Bounds along a uniform stretch of FBe¹¹⁺

Two electrons move in the continuum around fixed nuclei: F and Be are a distance R apart. In atomic units Ĥ = h₁ + h₂ + 1/r₁₂ + 36/R, with h = −∇²/2 − 9/r_F − 4/r_Be, and the last term of Ĥ is the Coulomb energy among the centres. The point group is C∞v, of whose rotations about the z axis only multiples of 45° are used to sort the states. Enclose the lowest singlet and triplet at R = 0.3, 0.5 and 1, and the two-electron levels between those sizes.

Bounds are rounded outwards (lower ones down, upper ones up), with a²L rounded down and the tangents' coefficients up. Gaps come from the printed numbers.

Certified lower bounds on the lowest few levels of h are:

R | 1σ | 2σ | 1π | 3σ
0.3 | −54.335 | −25.466 | −18.643 | −16.451
0.5 | −48.620 | −24.049 | −16.753 | −14.901
1 | −44.562 | −17.858 | −13.966 | −13.315

The electrons' repulsion is positive, so filling those levels gives a lower bound, called bare. Bazley's bound restores part of the repulsion, by the Cauchy–Schwarz inequality 1/r₁₂ ≥ (Q r₁₂ Q)⁻¹ on a set Q of orbital pairs. Correlated Gaussians give the upper bound. If that lies below Bazley's bound ρ on the next level of the same symmetry (or a later one, if several are treated together), their residual, weighted by the inverse kinetic energy, gives a third lower bound (Temple and Lehmann). The lowest singlet has no node and so is totally symmetric, while for other spins the lower bounds are taken over every symmetry and Gaussians are tried in the likeliest. The leading configurations' weights are uncertified. These first tables omit the Coulomb energy among the centres, and give in brackets the gap to the upper bound as a share of the trial function's mean electron repulsion W.

R | lowest singlet found | W | bare | Bazley | ρ | best enclosure
0.3 | ¹Σ⁺ (1σ)² over 99% | 5.293 | −108.670 | −103.650 (8.1%) | −76.49 | [−103.221774, −103.221615] (0.0030%)
0.5 | ¹Σ⁺ (1σ)² over 99% | 5.259 | −97.240 | −92.227 (7.9%) | −70.26 | [−91.813553, −91.813434] (0.0023%)
1 | ¹Σ⁺ (1σ)² over 99% | 5.310 | −89.124 | −84.105 (11%) | −61.1 | [−83.5457936, −83.5457721] (0.00040%)

R | lowest triplet found | W | bare | Bazley | ρ | best enclosure
0.3 | ³Σ⁺ 1σ 2σ over 99% | 2.571 | −79.801 | −77.231 (1.7%) | −68.89 | [−77.187692, −77.186988] (0.027%)
0.5 | ³Σ⁺ 1σ 2σ over 99% | 2.047 | −72.669 | −70.610 (1.3%) | −61.68 | [−70.584767, −70.584403] (0.018%)
1 | ³Σ⁺ 1σ 2σ 99% | 1.231 | −62.420 | −61.150 (6.0%) | −56.27 | [−61.076715, −61.076148] (0.046%)

R | triplet − singlet with Bazley's bounds | with the best
0.3 | [25.990615, 26.463012] | [26.033923, 26.034786]
0.5 | [21.203434, 21.642597] | [21.228667, 21.229150]
1 | [22.3957721, 23.028852] | [22.4690571, 22.4696456]

Scaling lengths by R turns R²Ĥ into a kinetic energy plus R times a fixed potential, so for the total energy R²E is concave. At each size a, adding the centres' unrounded energy gives totals L ≤ E ≤ U. Chords of a²L bound R²E from below, and the trial function, of kinetic energy T, gives the tangent a²T + a(U − T)R from above. U is raised by 0.0001, which covers the rounding of T for R ≥ a/2.

a | singlet [L, U] | T | a²L | tangent | halfway to the next size
0.3 | [16.7782, 16.7785] | 75.7888 | 1.5100 | 6.8210 − 17.7030R | E(0.4) ∈ [−10.8, −1.6]
0.5 | [−19.8136, −19.8133] | 74.7260 | −4.9534 | 18.6815 − 47.2696R | E(0.75) ∈ [−47, −29]
1 | [−47.5458, −47.5456] | 75.4863 | −47.5458 | 75.4863 − 123.0319R | —

a | triplet [L, U] | T | a²L | tangent | halfway to the next size
0.3 | [42.8123, 42.8132] | 65.1798 | 3.8531 | 5.8662 − 6.7099R | E(0.4) ∈ [13.1, 19.5]
0.5 | [1.4152, 1.4157] | 56.6914 | 0.3538 | 14.1729 − 27.6378R | E(0.75) ∈ [−22, −11]
1 | [−25.0768, −25.0760] | 48.6852 | −25.0768 | 48.6852 − 73.7612R | —